An acceptor in a spherical valence band in an exchange field

The Luttinger parameters are γ₁ = 1 and γ₂ = γ₃ = 0.3. With spin-3/2 matrices J, in effective atomic units, H = 0.875p² − 0.3(p·J)² − 0.2J_z − 1/r. Enclose E, the lowest level with F_z = L_z + J_z = 1/2 and even parity, in the 3D continuum.

Bounds are rounded outwards (lower ones down, upper ones up). Gaps and percentages come from the printed numbers.

The bands' inverse masses are 0.4 and 1.6. At p = 0 the states J_z = 3/2, 1/2, −1/2, −3/2 have energies −0.3, −0.1, 0.1 and 0.3, so the lowest edge is E₀ = −0.3. The kinetic energy is ½p·Gp for a 12×12 matrix G, whose symmetric choice has eigenvalues −0.2 (×4), 1.3 (×6) and 2.5 (×2). The momenta commute, so 0.6iε_abc J_c can be added to G_ab for free, which makes them 0.4 (×10) and 4 (×2).

The kinetic energy is at least 0.2p², and the sector's lowest Coulomb level has n = 1, so E ≥ −1/(2·0.4·1²) − 0.3 ≥ −1.5500. From above, the trial function e^(−λr) with nℓ, m, spin = 1s, 0, 1/2 has ⟨H⟩ = 0.5λ² − λ − 0.1, and λ = 1 gives E ≤ −0.6.

To prove E ≥ ε, show that H − ε has no negative eigenvalue. For a share t of the kinetic energy, write H − ε = [t(p² + λ²)/2 − 1/r] + W. The bracket is diagonal in the Sturmians, which are Coulomb functions with the common exponent λ and ⟨1/r⟩ = 1. Its entries are tλn − 1, with n = radial nodes + ℓ + 1, so only the first few are negative. W is a sum of squares ‖Xψ‖². Projecting each Xψ on a few Sturmians can only lower it, and leaves a finite matrix (Bazley–Fox).

Take t = 0.39, λ = 2.05 and ε = −1.1195, so that W = ½p·(G − 0.39)p + diag(0.0000125, 0.2000125, 0.4000125, 0.6000125). Drop the last term, which is positive. Let c₁ to c₇ be ψ's coefficients on (nℓ, m, spin) = (1s, 0, 1/2), (2s, 0, 1/2), (3s, 0, 1/2), (3d, 2, −3/2), (3d, 1, −1/2), (3d, 0, 1/2), (3d, −1, 3/2). The bracket is nonnegative on all others, and on these it gives
  −0.2005c₁² + 0.599c₂² + 1.3985c₃² + 1.3985c₄² + 1.3985c₅² + 1.3985c₆² + 1.3985c₇².
Projected on n ≤ 2, the term in p·(G − t)p adds
  0.4689(c₁ − (√3/3)c₃ + (40√3/61)c₄ − (20√6/61)c₆ + (40√3/61)c₇)²
  + 1.250(c₄ − 0.8519c₅ + 0.6899c₆ − 0.4838c₇)²
  + 0.02525(c₅ − 0.7256c₆ + 0.6831c₇)²
  + 0.02187(c₆ − 0.5553c₇)²
  + 0.01664(c₇)².
The sum has the diagonal 0.268, 0.599, 1.55, 3.25, 2.33, 2.33, 2.33. Eliminating c₇ down to c₁ gives the pivots 2.33, 2.01, 2.06, 2.73, 1.47, 0.599, 0.016. With no negative pivots, E ≥ −1.1195.

Now every square is projected on n ≤ N + 1 and ℓ ≤ max ℓ + 1. The upper bound is Rayleigh–Ritz's on n ≤ N, with its own λ, and both are checked in interval arithmetic.
N | max ℓ | functions | λ | t | lower | upper | gap/binding | seconds, given λ
1 | 0 | 1 | 1.8 | 0.398 | −0.96 | −0.60 | 0.66 | 0.2
2 | 1 | 2 | 1.7 | 0.398 | −0.895 | −0.60 | 0.54 | 0.2
3 | 2 | 7 | 1.7 | 0.39 | −0.869 | −0.828 | 0.075 | 0.2
5 | 4 | 21 | 1.7 | 0.38 | −0.8552 | −0.8438 | 0.021 | 0.2
7 | 5 | 39 | 1.7 | 0.38 | −0.8507 | −0.84605 | 0.0085 | 0.2
10 | 6 | 82 | 1.7 | 0.37 | −0.8487 | −0.84673 | 0.0036 | 0.2
14 | 7 | 134 | 1.7 | 0.37 | −0.84768 | −0.84692 | 0.0014 | 0.3
20 | 8 | 260 | 1.7 | 0.37 | −0.84725 | −0.846966 | 5.2e-4 | 0.5
28 | 10 | 468 | 1.7 | 0.37 | −0.84709 | −0.846975 | 2.1e-4 | 1
34 | 12 | 682 | 1.7 | 0.37 | −0.847038 | −0.846976 | 1.1e-4 | 3
The binding energy obeys 0.546976 ≤ E₀ − E ≤ 0.547038, and relative gaps use its lower end. The earlier lower bounds fall short of the best upper one by 129% (heaviest mass) and 50% (the worked projection).

Keeping only the lowest angular momenta, at N = 20 and the same λ, with t searched afresh:
max ℓ | its weight in ψ at N = 34 (uncertified) | lower | upper
0 | 0.8357 | −0.892 | −0.59
2 | 0.1639 | −0.84735 | −0.84626
4 | 3.3e-4 | −0.84725 | −0.846966
6 | 6.8e-8 | −0.84725 | −0.846966

The best Ritz function's moments (uncertified), with the first trial's in brackets, are ⟨1/r⟩ ≈ 1.49 (1.00), ⟨r⟩ ≈ 1.07 (1.50), ⟨p²⟩ ≈ 3.01 (1.00), ⟨J_z⟩ ≈ 0.516 (0.500) and ⟨J_z²⟩ ≈ 0.525 (0.250).

Other levels, bounded the same way:
sector | level | lower | upper | level − E ≥ | ≤
F_z = 3/2, even | 1 | −1.02006 | −1.01999 | −0.17309 | −0.17295
F_z = 3/2, odd | 1 | −0.54043 | −0.54042 | 0.30654 | 0.30662
F_z = 1/2, odd | 1 | −0.47203 | −0.47202 | 0.37494 | 0.37502

Varying the coefficient of −J_z:
coefficient of −J_z | E₀ | binding at least | at most
0 | 0 | 0.75145 | 0.75154
0.1 | −0.15 | 0.64722 | 0.64734
0.2 | −0.3 | 0.54697 | 0.54704
0.4 | −0.6 | 0.35847 | 0.35874
0.8 | −1.2 | 0.09132 | 0.09191